Where Temple's bound loses for ¹Ag, ³Bu and ¹Bu in He₂H₂⁴⁺ (R × 3R/2 rectangle, R = 1.5 bohr)

Two electrons move in the continuum around fixed nuclei: He(1), H(1), He(2) and H(2) go round a rectangle, whose side He(1)–H(1) is R and whose side H(1)–He(2) is 3R/2, where R = 1.5. In atomic units Ĥ = h₁ + h₂ + 1/r₁₂, with h = −∇²/2 − 2/r_He(1) − 1/r_H(1) − 2/r_He(2) − 1/r_H(2). Energies omit the nuclear repulsion, 2·2/1.5 + 2·2/2.25 + 1/2.7042 + 4/2.7042 ≈ 6.293. The point group is C2h, with He(1) at (1.35, 0, 0), H(1) at (0.52, 1.25, 0), He(2) at (−1.35, 0, 0) and H(2) at (−0.52, −1.25, 0). In each of the sectors ¹Ag (totally symmetric), ³Bu (transforming like x) and ¹Bu, the levels are E₀ ≤ E₁ ≤ …, with each multiplet counted once. How is a trial function's residual spread over kinetic energy, and what does weighting it gain?

Bounds are rounded outwards (lower ones and ρ down, upper ones up), and gaps and percentages come from the printed numbers. Gaps, w and w·m are rounded up, and shares of ‖r‖² down.

Certified lower bounds on the levels of h include −4.026 (1ag), −3.810 (1bu), −2.675 (2bu) and −2.562 (2ag). Their sums bound the levels of Ĥ, as the repulsion is positive. Bazley's projection, 1/r₁₂ ≥ (Q r₁₂ Q)⁻¹ with Q spanned by the pairs of 35 orbitals, restores part of it:

sector | some low configurations without repulsion | Bazley's E₀ ≥ | Bazley's E₁ ≥
¹Ag | (1ag)² −8.052, (1bu)² −7.620, 1ag 2ag −6.588 | −7.491 | −6.776
³Bu | 1ag 1bu −7.836, 1ag 2bu −6.701, 1bu 2ag −6.372 | −7.426 | −6.222
¹Bu | 1ag 1bu −7.836, 1ag 2bu −6.701, 1bu 2ag −6.372 | −6.848 | −6.147

For a normalized ψ of K symmetrized correlated Gaussians, λ = ⟨Ĥ⟩ is an upper bound and r = (Ĥ − λ)ψ is the residual. If λ < ρ ≤ E₁, then (Ĥ − E₀)(Ĥ − ρ) ≥ 0, which gives Temple's E₀ ≥ λ − ‖r‖²/(ρ − λ). Even with half its kinetic energy, h is certified to stay above −6.9. So with T the electrons' kinetic energy and any s > 0, Ĥ + c ≥ (T + s)/2 for c = 13.8 + s/2. Dividing the product by Ĥ + c discounts the residual's short wavelengths, and gives the weighted bound E₀ ≥ λ − μ(ρ + c)/(ρ − λ) for a certified μ ≥ 2⟨r|(T + s)⁻¹|r⟩. Both norms are rounded up far enough to cover the rounding of λ.

Both norms come from m(t) = ⟨r|exp(−tT)|r⟩, in which kinetic energies above about 1/t are damped: ‖r‖² = m(0), and μ must be at least 2∫exp(−st)m(t)dt over t > 0. That integrand is convex, so trapezoids overestimate it, and any μ ≥ Σ w·m will do. The weight w is exp(−st) times the lengths of the intervals beside t, with 2/s for the unbounded one. Each sector's first table has m for several bases, and that sum for the largest, all rounded up. Its second compares some smaller bases' gaps with their error, estimated by the height δ of their λ above the best one.

¹Ag has ρ = −6.776, s = 2 and c = 14.8:

t | m, K = 16 | m, K = 64 | m, K = 256 | w | w·m
0 | 2.24 | 0.435 | 0.0951 | 5.00×10⁻⁶ | 4.76×10⁻⁷
5×10⁻⁶ | not computed | not computed | 0.00430 | 2.00×10⁻⁵ | 8.60×10⁻⁸
2×10⁻⁵ | not computed | not computed | 0.00151 | 9.50×10⁻⁵ | 1.44×10⁻⁷
0.0001 | not computed | 0.0349 | 0.000497 | 0.000480 | 2.39×10⁻⁷
0.0005 | 0.403 | 0.0133 | 0.000182 | 0.00190 | 3.46×10⁻⁷
0.002 | 0.156 | 0.00481 | 6.92×10⁻⁵ | 0.00947 | 6.56×10⁻⁷
0.01 | 0.0539 | 0.00139 | 2.10×10⁻⁵ | 0.0471 | 9.90×10⁻⁷
0.05 | 0.0135 | 0.000336 | 4.69×10⁻⁶ | 0.172 | 8.07×10⁻⁷
0.2 | 0.00286 | 5.98×10⁻⁵ | 6.94×10⁻⁷ | 0.637 | 4.43×10⁻⁷
1 | 0.000215 | 3.55×10⁻⁶ | 3.48×10⁻⁸ | 0.244 | 8.50×10⁻⁹

The sum is at most 4.20×10⁻⁶. With μ = 4.20×10⁻⁶ and λ = −7.4741517 the gap is 4.20×10⁻⁶·8.024/0.6981517 ≤ 0.0000483, against Temple's 0.0951/0.6981517 ≤ 0.137. So E₀ ∈ [−7.4742000, −7.4741517].

K | λ | δ | ‖r‖² | μ | Temple gap/δ | weighted gap/δ
1 | −7.039 | 0.435 | 9.05 | 0.729 | 79 | 51
2 | −7.341 | 0.133 | 8.20 | 0.241 | 109 | 26
4 | −7.413 | 0.0612 | 5.50 | 0.102 | 141 | 21
8 | −7.456 | 0.0182 | 3.08 | 0.0333 | 249 | 22
64 | −7.47404 | 0.000112 | 0.435 | 0.000294 | 5564 | 30

³Bu has ρ = −6.222, s = 2 and c = 14.8:

t | m, K = 16 | m, K = 64 | m, K = 256 | w | w·m
0 | 1.70 | 0.361 | 0.0648 | 1.00×10⁻⁶ | 6.48×10⁻⁸
1×10⁻⁶ | not computed | not computed | 0.00399 | 5.00×10⁻⁶ | 2.00×10⁻⁸
5×10⁻⁶ | not computed | not computed | 0.00127 | 1.90×10⁻⁵ | 2.42×10⁻⁸
2×10⁻⁵ | not computed | 0.0498 | 0.000571 | 9.50×10⁻⁵ | 5.43×10⁻⁸
0.0001 | 0.540 | 0.0210 | 0.000216 | 0.000480 | 1.04×10⁻⁷
0.0005 | 0.208 | 0.00650 | 7.98×10⁻⁵ | 0.00190 | 1.52×10⁻⁷
0.002 | 0.0943 | 0.00212 | 3.44×10⁻⁵ | 0.00947 | 3.26×10⁻⁷
0.01 | 0.0274 | 0.000559 | 1.11×10⁻⁵ | 0.0471 | 5.23×10⁻⁷
0.05 | 0.00565 | 0.000127 | 2.16×10⁻⁶ | 0.172 | 3.72×10⁻⁷
0.2 | 0.00108 | 2.07×10⁻⁵ | 2.93×10⁻⁷ | 0.637 | 1.87×10⁻⁷
1 | 6.85×10⁻⁵ | 1.49×10⁻⁶ | 1.33×10⁻⁸ | 0.244 | 3.25×10⁻⁹

The sum is at most 1.84×10⁻⁶. With μ = 1.84×10⁻⁶ and λ = −7.4142447 the gap is 1.84×10⁻⁶·8.578/1.1922447 ≤ 0.0000133, against Temple's 0.0648/1.1922447 ≤ 0.0544. So E₀ ∈ [−7.4142580, −7.4142447].

K | λ | δ | ‖r‖² | μ | Temple gap/δ | weighted gap/δ
4 | −7.374 | 0.0402 | 5.56 | 0.0807 | 120 | 15
8 | −7.404 | 0.0102 | 2.83 | 0.0195 | 235 | 14
16 | −7.4122 | 0.00204 | 1.70 | 0.00469 | 700 | 17
32 | −7.41391 | 0.000335 | 0.750 | 0.000819 | 1878 | 18
64 | −7.414202 | 4.27×10⁻⁵ | 0.361 | 0.000116 | 7091 | 20

¹Bu has ρ = −6.147, s = 2 and c = 14.8:

t | m, K = 16 | m, K = 64 | m, K = 256 | w | w·m
0 | 2.05 | 0.403 | 0.0733 | 5.00×10⁻⁶ | 3.67×10⁻⁷
5×10⁻⁶ | not computed | not computed | 0.00640 | 2.00×10⁻⁵ | 1.28×10⁻⁷
2×10⁻⁵ | not computed | not computed | 0.00253 | 9.50×10⁻⁵ | 2.41×10⁻⁷
0.0001 | not computed | 0.0557 | 0.000822 | 0.000480 | 3.95×10⁻⁷
0.0005 | 0.459 | 0.0221 | 0.000267 | 0.00190 | 5.08×10⁻⁷
0.002 | 0.186 | 0.00746 | 0.000111 | 0.00947 | 1.06×10⁻⁶
0.01 | 0.0698 | 0.00203 | 3.86×10⁻⁵ | 0.0471 | 1.82×10⁻⁶
0.05 | 0.0190 | 0.000492 | 9.29×10⁻⁶ | 0.172 | 1.60×10⁻⁶
0.2 | 0.00366 | 8.48×10⁻⁵ | 1.44×10⁻⁶ | 0.637 | 9.18×10⁻⁷
1 | 0.000293 | 4.33×10⁻⁶ | 8.28×10⁻⁸ | 0.244 | 2.03×10⁻⁸

The sum is at most 7.06×10⁻⁶. With μ = 7.06×10⁻⁶ and λ = −6.7694940 the gap is 7.06×10⁻⁶·8.653/0.6224940 ≤ 0.0000982, against Temple's 0.0733/0.6224940 ≤ 0.118. So E₀ ∈ [−6.7695922, −6.7694940].

K | λ | δ | ‖r‖² | μ | Temple gap/δ | weighted gap/δ
1 | −6.406 | 0.363 | 7.31 | 0.628 | 78 | 58
2 | −6.647 | 0.122 | 6.45 | 0.216 | 106 | 31
4 | −6.714 | 0.0555 | 4.60 | 0.0971 | 146 | 27
8 | −6.745 | 0.0245 | 3.46 | 0.0430 | 236 | 25
32 | −6.7683 | 0.00119 | 1.04 | 0.00278 | 1407 | 33

At most 2.72 m(t) of ‖r‖² can lie at kinetic energies T < 1/t, so the rest lies higher. That share is shown for the largest basis, using a lower bound on its ‖r‖². The table also gives the factors by which the error and the two norms fall as K grows, and the enclosure's width relative to the ionization energy (the ion's ground energy, from a separate trial function, less this level's upper bound: −4.022 + 7.474 = 3.452 for ¹Ag, −4.022 + 7.414 = 3.392 for ³Bu, −4.022 + 6.769 = 2.747 for ¹Bu).

sector | share of ‖r‖² | K | δ falls by | μ by | ‖r‖² by | width | seconds for the largest basis
¹Ag | 1 − 2.72·0.00430/0.0949 ≥ 87% at T > 200000 | 4 → 64 | 546 | 347 | 13 | 0.0014% | 99
³Bu | 1 − 2.72·0.00399/0.0646 ≥ 83% at T > 1000000 | 16 → 64 | 48 | 40 | 4.7 | 0.00039% | 100
¹Bu | 1 − 2.72·0.00640/0.0732 ≥ 76% at T > 200000 | 4 → 32 | 47 | 35 | 4.4 | 0.0036% | 100